Order of two Bloch levels at k = (1/2, 1/2, 0) in a body-centred tetragonal lattice with space group I4̄2m

A particle in the infinite continuum has H = −∇² + V, with

V = 0.8 C₁ + C₂ − 0.8 C₃
C₁ = cos x cos z + cos y cos z
C₂ = cos x cos y
C₃ = sin 2x sin y sin z + sin x sin 2y sin z

The coordinates are the phases bᵢ·r of the conventional cell's reciprocal basis, so ∇² = ∂x² + ∂y² + 0.75∂z², with energies in units of ħ²b₁²/2m. Reciprocal vectors G = (h, j, l) have integer entries with h + j + l even, and |G|² = h² + j² + 0.75l².

At Bloch vector k = (1/2, 1/2, 0), sector A is even under (x, y, z) → (y, x, z), and odd under (−y, −x, z). Sector B is even under (−y, −x, z) and (−x, −y, z). Bound their lowest levels, E_A and E_B, and Δ = E_B − E_A.

Bounds are rounded outwards (lower ones down, upper ones up), and each term in a sum's upper bound is rounded up. Percentages and bounds on Δ come from the printed numbers.

Term by term V ≥ −(0.8×2 + 1×1 + 0.8×2) = −4.2, and subdividing the cell proves V ≥ v = −1.21.

Sector A has symmetrized waves of kinetic energy 0.5, 2.5, 3.25, …, of which seven are needed.

function | kinetic energy t | mean square
f₁ = sin(x/2 + y/2) | 0.5 | 1/2
f₂ = sin(3x/2 − y/2) − sin(x/2 − 3y/2) | 2.5 | 1
f₃ = sin(3x/2 + y/2) sin z + sin(x/2 + 3y/2) sin z | 3.25 | 1/2
f₄ = sin(3x/2 + y/2) cos z + sin(x/2 + 3y/2) cos z | 3.25 | 1/2
f₅ = sin(3x/2 + 3y/2) | 4.5 | 1/2
f₆ = sin(5x/2 − y/2) sin z − sin(x/2 − 5y/2) sin z | 7.25 | 1/2
f₇ = sin(5x/2 + 3y/2) sin z + sin(3x/2 + 5y/2) sin z | 9.25 | 1/2

C₁f₁ = (1/2) f₄
C₂f₁ = −(1/4) f₁ + (1/4) f₂ + (1/4) f₅
C₃f₁ = (1/4) f₃ + (1/4) f₆ − (1/4) f₇
Vf₁ = −0.25 f₁ + 0.25 f₂ − 0.2 f₃ + 0.4 f₄ + 0.25 f₅ − 0.2 f₆ + 0.2 f₇

So f₁ has energy θ = 0.5 − 0.25 = 0.25, and squared couplings (after normalization) w₂ = 0.25²×2 = 0.125, w₃ = 0.2² = 0.04, w₄ = 0.4² = 0.16, w₅ = 0.25² = 0.0625, w₆ = 0.2² = 0.04 and w₇ = 0.2² = 0.04. W = V − v is nonnegative with mean 0.96 in f₁, so Cauchy–Schwarz gives W ≥ |Wf₁⟩⟨Wf₁|/⟨f₁, Wf₁⟩ (Aronszajn). This rank-one term lifts the lowest level of −∇² + v from −0.71 to at least E, for any E between that and the next level, 1.29, at which Σ w/(t + v − E) ≤ 0.96²/(E + 0.71) − 0.96. At E = 0.05 the left side is 0.125/1.24 + 0.2/1.99 + 0.0625/3.24 + 0.04/5.99 + 0.04/7.99 ≤ 0.101 + 0.101 + 0.020 + 0.007 + 0.006 = 0.235 and the right is at least 0.252, so E_A ≥ 0.05. V averages −0.25 in f₂, so f₁ + u f₂ has energy (0.25 + u + 4.5 u²)/(1 + 2 u²), and u = −0.12 gives E_A ≤ 0.19.

Sector B starts at t = 0.5, 1.25, 1.25, …, of which nine are needed.

function | t | mean square
g₁ = cos(x/2 + y/2) | 0.5 | 1/2
g₂ = cos(x/2 − y/2) cos z | 1.25 | 1/4
g₃ = cos(3x/2 − y/2) + cos(x/2 − 3y/2) | 2.5 | 1
g₄ = cos(3x/2 + y/2) cos z + cos(x/2 + 3y/2) cos z | 3.25 | 1/2
g₅ = cos(3x/2 + y/2) sin z + cos(x/2 + 3y/2) sin z | 3.25 | 1/2
g₆ = cos(3x/2 + 3y/2) | 4.5 | 1/2
g₇ = cos(3x/2 − 3y/2) sin z | 5.25 | 1/4
g₈ = cos(5x/2 − y/2) sin z + cos(x/2 − 5y/2) sin z | 7.25 | 1/2
g₉ = cos(5x/2 + 3y/2) sin z + cos(3x/2 + 5y/2) sin z | 9.25 | 1/2

C₁g₁ = g₂ + (1/2) g₄
C₂g₁ = (1/4) g₁ + (1/4) g₃ + (1/4) g₆
C₃g₁ = −(1/4) g₅ + (1/2) g₇ + (1/4) g₈ − (1/4) g₉
Vg₁ = 0.25 g₁ + 0.8 g₂ + 0.25 g₃ + 0.4 g₄ + 0.2 g₅ + 0.25 g₆ − 0.4 g₇ − 0.2 g₈ + 0.2 g₉

Here θ = 0.5 + 0.25 = 0.75, and w₂ = 0.8²/2 = 0.32, w₃ = 0.25²×2 = 0.125, w₄ = 0.4² = 0.16, w₅ = 0.2² = 0.04, w₆ = 0.25² = 0.0625, w₇ = 0.4²/2 = 0.08, w₈ = 0.2² = 0.04 and w₉ = 0.2² = 0.04. Now W has mean 1.46, and E = −0.13 lies between −0.71 and 0.04. The sum is 0.32/0.17 + 0.125/1.42 + 0.2/2.17 + 0.0625/3.42 + 0.08/4.17 + 0.04/6.17 + 0.04/8.17 ≤ 1.883 + 0.089 + 0.093 + 0.019 + 0.020 + 0.007 + 0.005 = 2.116, against 1.46²/0.58 − 1.46 ≥ 2.215, so E_B ≥ −0.13. V averages 0.25 in g₂, so g₁ + u g₂ has energy (0.75 + 0.8 u + 0.75 u²)/(1 + 0.5 u²), and u = −0.76 gives E_B ≤ 0.45.

So far −0.32 ≤ Δ ≤ 0.4, which leaves the order open. Now let P project on a sector's n functions of least kinetic energy, listed above or not. Ritz's upper bound ignores the rest. Schur's lower bound keeps the couplings to them, but lowers V to −1.21 among them. Aronszajn's lowers W = V + 1.21 ≥ 0 to WP(PWP)⁻¹PW, and also bounds the second level, which Temple's inequality needs.

sector | n | Ritz (upper) | Schur | Aronszajn | Temple | (upper − best lower)/splitting | time
A | 1 | 0.25 | 0.02 | 0.06 | −0.15 | 78% | 19 ms
A | 4 | 0.146 | 0.120 | 0.121 | 0.082 | 10% | 32 ms
A | 9 | 0.136 | 0.124 | 0.124 | 0.096 | 4.9% | 21 ms
A | 21 | 0.12629 | 0.12610 | 0.12610 | 0.12505 | 0.078% | 24 ms
A | 49 | 0.126136 | 0.126121 | 0.126121 | 0.125998 | 0.0062% | 69 ms
A | 108 | 0.12612273 | 0.12612270 | 0.12612270 | 0.12612231 | 1.2×10⁻⁵% | 0.1 s
B | 1 | 0.75 | −0.33 | −0.13 | no bound | 362% | 20 ms
B | 3 | 0.45 | 0.31 | 0.32 | −0.20 | 54% | 11 ms
B | 8 | 0.408 | 0.355 | 0.359 | 0.152 | 20% | 24 ms
B | 18 | 0.3745 | 0.3682 | 0.3684 | 0.3214 | 2.5% | 24 ms
B | 41 | 0.36919 | 0.36907 | 0.36908 | 0.36733 | 0.045% | 45 ms
B | 96 | 0.3690902 | 0.3690888 | 0.3690889 | 0.3690546 | 0.00054% | 86 ms

Hence 0.24296617 ≤ Δ ≤ 0.24296750, and A is lower. Among all the levels at this k (uncertified), E_A is band 1 and E_B is band 2.

First-order perturbation theory gives Δ = 0.5. Second order gives 0.25 − 0.125/2 − 0.2/2.75 − 0.0625/4 − 0.04/6.75 − 0.04/8.75 ≈ 0.089 for A, which is provably too low, by about 15% of |Δ|. For B it gives 0.75 − 0.32/0.75 − 0.125/2 − 0.2/2.75 − 0.0625/4 − 0.08/4.75 − 0.04/6.75 − 0.04/8.75 ≈ 0.145, which is provably too low, by about 92% of |Δ|.

Against E_A ≈ 0.12612, at n = 9 the Ritz value, 0.13559, is 0.00947 too high and the Schur bound, 0.12406, is 0.00206 too low. The omitted part of the state has mean kinetic energy 8.0 and mean potential 0.2 (uncertified), where the bound assumes −1.21. Giving every omitted function the least of their kinetic energies, 6.5, makes the Schur bound 0.12054, which multiplies its error by 2.7. Using the floor −4.2 instead makes the Schur bound 0.11385, which multiplies its error by 6.0.